Pairing of 4 active neutrons in the orbits above ⁹⁰Zr: quasi-spin bounds

Above a frozen core, the model keeps four levels (d5/2, s1/2, d3/2, g7/2) at ε = 0, 1.2, 2, 2.2 MeV, with room for Ω = 3, 1, 2, 4 time-reversed pairs. All 4 neutrons are paired (seniority 0). With p_j pairs in level j, and S₊ = Σ S_j₊ creating a pair in any state,
H = 2.4 p₂ + 4 p₃ + 4.4 p₄ − G S₊S₋, G = 0.4 MeV.
Bound the lowest energy E in this sector.

Bounds are rounded outwards (lower ones down, upper ones up), and the terms that go into them to the safe side. Gaps come from the printed numbers, unless stated otherwise.

The levels are quasi-spins 3/2, 1/2, 1, 2, with S_j₊S_j₋ = p_j(Ω_j − p_j + 1). The Fermi sea p = (2, 0, 0, 0) gives E ≤ 0 − 0.4·(2·2) = −1.6. The total quasi-spin is ≤ 5, so its Casimir gives S₊S₋ ≤ 2·9 = 18 and E ≥ 0 − 0.4·18 = −7.2. The state φ that attains 18 fills each level to 1/5, and has energy (1/5)·28 − 7.2 ≤ −1.600.

Schur complement. The state φ draws 2 of 10 places without replacement, so its energy variance is (2·8/9)·[115.2/10 − (28/10)²] ≤ 6.5423. Orthogonal to φ the quasi-spin is ≤ 4, so S₊S₋ ≤ 1·8 and H ≥ 0 − 0.4·8 = −3.2. The lower root of (−1.6 − E)(−3.2 − E) = 6.5423 gives E ≥ −5.080.

Cauchy–Schwarz. With weights w = 0.42, 0.119, 0.162, 0.299 of sum 1, S₊S₋ ≤ Σ S_j₊S_j₋/w_j, so H ≥ Σ f_j(p_j) with convex f_j:
f₁ = −(0.4/0.42) p(4 − p), increments −2.857, −0.952, 0.952
f₂ = 2.4 p − (0.4/0.119) p(2 − p), increments −0.961
f₃ = 4 p − (0.4/0.162) p(3 − p), increments −0.938, 4.000
f₄ = 4.4 p − (0.4/0.299) p(5 − p), increments −0.951, 1.724, 4.400, 7.076
The 2 smallest increments end at −0.961 (next: −0.952) and give p = (1, 1, 0, 0), so E ≥ −2.8572 − 0.9614 + 0 + 0 ≥ −3.819.

Two-level pieces. Write H as a sum of three pieces, each with one step of the spectrum and a share of G, so that E is at least the sum of their minima. With q pairs above level k, a piece is tridiagonal in q, for two quasi-spins that Perron–Frobenius makes maximal.
k | piece | quasi-spins | q | lowest ≥
1 | 2.4 q − 0.24 S₊S₋ | 3/2, 7/2 | 0 to 2 | −2.0309
2 | 1.6 q − 0.14 S₊S₋ | 2, 3 | 0 to 2 | −1.3725
3 | 0.4 q − 0.02 S₊S₋ | 3, 2 | 0 to 2 | −0.2379
Piece 1 has diagonal (−0.96, 0, 1.92) and off-diagonal −0.24·(√28, 6). Shifted by 2.0309, its pivots are 1.07, 0.525, 0.00026 > 0.
Piece 2 has diagonal (−0.84, 0.2, 1.8) and off-diagonal −0.14·(6, √40). Shifted by 1.3725, its pivots are 0.533, 0.247, 0.0039 > 0.
Piece 3 has diagonal (−0.2, 0.2, 0.68) and off-diagonal −0.02·(√40, 6). Shifted by 0.2379, its pivots are 0.0379, 0.0157, 0.0028 > 0.
Summing all three, E ≥ −3.642.

Barta. No off-diagonal element of H is positive, so E is at least the least local energy Hψ/ψ of any ψ > 0. With the amplitude Π x_j^p_j on each placement of the 2 pairs, Hψ/ψ = Σ 2ε_j p_j − G[2 + (Σ p_j/x_j)(Σ (Ω_j − p_j) x_j)]. For x = 1, 0.4759, 0.3559, 0.3343, the five lowest of the 9 fillings p and the highest are
(0, 0, 0, 2): 8.8 − 0.4·(2 + 5.9827·4.8563) ≥ −3.622
(2, 0, 0, 0): 0 − 0.4·(2 + 2·3.5249) ≥ −3.620
(0, 1, 1, 0): 6.4 − 0.4·(2 + 4.9111·4.6931) ≥ −3.620
(0, 0, 2, 0): 8 − 0.4·(2 + 5.619557·4.8131) ≥ −3.619
(0, 0, 1, 1): 8.4 − 0.4·(2 + 5.8012·4.8347) ≥ −3.619
(1, 0, 0, 1): 4.4 − 0.4·(2 + 3.9914·4.1906) ≥ −3.091
So E ≥ −3.622.

The projected BCS state (S₁₊ + 0.46 S₂₊ + 0.33 S₃₊ + 0.31 S₄₊)²|0⟩/2! has a squared norm of about 5.72, the t² coefficient of (1 + t)³ (1 + 0.2116 t) (1 + 0.1089 t)² (1 + 0.0961 t)⁴. It has ⟨p⟩ ≈ 1.48, 0.133, 0.141, 0.250 and, from unrounded values, Σ 2ε_j⟨p_j⟩ ≤ 1.98346 and ⟨S₊S₋⟩ ≥ 13.53592, so E ≤ 1.98346 − 0.4·13.53592 ≤ −3.4309. Barta's least and greatest local energies Hψ/ψ for a converged ψ > 0 (9 components, 10 ms) give −3.4350 ≤ E ≤ −3.4349, with ⟨p⟩ ≈ 1.48, 0.134, 0.142, 0.248. That upper bound is a gain of 1.8349 MeV on the sea, of which this projected state misses 0.22%.

The column G = 0.4 gives the gap from each lower bound above to −3.4349, as a share of that gain. The other two use their own gains, and retuned, unrounded bounds.
method | G = 0.1 | G = 0.4 | G = 1.6 | time
Casimir | 1538% | 205% | 30% | <1 ms
Schur | 1702% | 90% | 0.95% | <1 ms
Cauchy–Schwarz | 0.44% | 21% | 19% | 40 ms
two-level pieces | 64% | 11% | 0.42% | 20 ms
Barta | 40% | 10% | 0.34% | 10 ms